Six pairs in 12 levels of a triaxial oscillator, with constant pairing

A grain has 12 twofold levels at ε₁, …, ε₁₂ = 0, 0.7, 2.2, 5.1, 5.9, 6.6, 6.6, 7.3, 8.1, 8.8, 9.5, 11. With b_i† creating a pair in level i and n_i = b_i†b_i = 0 or 1, H = Σ 2ε_i n_i − Σ G_ij b_i†b_j, where G_ij = 0.8 for all i and j. Bound the lowest energy E of 12 electrons that are all paired (924 states).

Bounds are rounded outwards (lower ones down, upper ones up). Gaps come from the printed numbers.

The best single filling of six levels gives E ≤ 41 − 4.8 = 36.2. ⟨H⟩ is linear in the positive matrix P_ij = ⟨b_i†b_j⟩ of trace 6, and a single pair's energies are ≥ −2.80, 0.77, 3.53, 8.28, …, so E ≥ 6·(−2.80) = −16.80. Yang's cap of 6·7/12 = 7/2 on P's eigenvalues gives E ≥ (7/2)·(−2.80) + (5/2)·0.77 ≥ −7.88.

Projected BCS gives E ≤ 25.571 and diagonalization gives E ≤ 25.537, a gain of 10.663 on the single filling, and gaps are shares of that. Minimizing ⟨H⟩ under more and more conditions that every state obeys (⪰ 0 marks a Gram matrix) gives lower bounds:
(1) P ⪰ 0, ⟨n_i⟩ ≤ 1 and Σ⟨n_i⟩ = 6 (78 moments, 30 ms): E ≥ −4.921, gap 286%. This optimum has |P(1,2)| = 1.00, above √((1 − ⟨n₁⟩)(1 − ⟨n₂⟩)) = √((1 − 1.00)(1 − 1.00)), which (2) forbids.
(2) Holes, ⟨b_i b_j†⟩ ⪰ 0 (78 moments, 30 ms): E ≥ 13.664, gap 111%.
(3) Positive density matrices for all 66 sets of two levels (144 moments, 0.2 s): E ≥ 13.664, no gain to these digits.
(4) ⟨n_i n_j⟩ ⪰ 0 and Σ_j ⟨n_i n_j⟩ = 6⟨n_i⟩ (144 moments, 0.2 s): E ≥ 25.335, gap 1.9%.
(5) The 24 matrices ⟨m b_i†b_j + (1 − m) b_j b_i†⟩ ⪰ 0, with m = n_k or 1 − n_k and i, j ≠ k (144 moments, 0.2 s): E ≥ 25.335, no gain to these digits.
(6) Both halves of (5) separately, with Σ_(k≠i,j) ⟨n_k b_i†b_j⟩ = 5 P_ij for i ≠ j (804 moments, 0.8 s): E ≥ 25.340, gap 1.8%.
At (5), dropping (2) gives 25.194, (3) gives 15.305 and (4) gives 21.399.

Some of the moments at some of these optima (uncertified), beside the trial states':
optimum | (1) | (2) | (4) | projected BCS | diagonalization
⟨n₁⟩ | 1.00 | 0.68 | 0.92 | 0.93 | 0.93
⟨n₃⟩ | 1.00 | 0.50 | 0.87 | 0.87 | 0.87
⟨n₄⟩ | 0.75 | 0.50 | 0.68 | 0.67 | 0.67
⟨n₅⟩ | 0.51 | 0.50 | 0.58 | 0.57 | 0.57
⟨n₆⟩ | 0.38 | 0.50 | 0.47 | 0.46 | 0.46
⟨n₇⟩ | 0.38 | 0.50 | 0.47 | 0.46 | 0.46
⟨n₈⟩ | 0.30 | 0.50 | 0.36 | 0.36 | 0.36
⟨n₉⟩ | 0.23 | 0.50 | 0.26 | 0.27 | 0.27
⟨n₁₀⟩ | 0.19 | 0.50 | 0.21 | 0.22 | 0.21
⟨n₁₂⟩ | 0.11 | 0.28 | 0.11 | 0.11 | 0.11
P(6,1) | 0.62 | 0.40 | 0.14 | 0.15 | 0.15
P(6,5) | 0.44 | 0.50 | 0.30 | 0.28 | 0.28
P(6,7) | 0.38 | 0.50 | 0.30 | 0.28 | 0.29
P(6,8) | 0.33 | 0.50 | 0.28 | 0.27 | 0.27
P(6,12) | 0.21 | 0.37 | 0.16 | 0.17 | 0.17
P's top eigenvalue | 6.00 | 5.52 | 2.62 | 2.61 | 2.61

So E is 25.340 to 25.537, with the lower bound from step (6), whose own certificate isn't printed. Other sectors are bounded by separate runs of step (6) and of the trial states. With levels 6 and 7 blocked by single electrons (energy 6.6 + 6.6) and five pairs in the rest, the total is 32.767 to 32.936. Breaking that pair changes the energy by 7.230 to 7.596, against 0 without interaction. With levels 5 and 7 blocked by single electrons (energy 5.9 + 6.6) and five pairs in the rest, the total is 32.885 to 33.041. Breaking that pair changes the energy by 7.348 to 7.701, against 0.7 without interaction.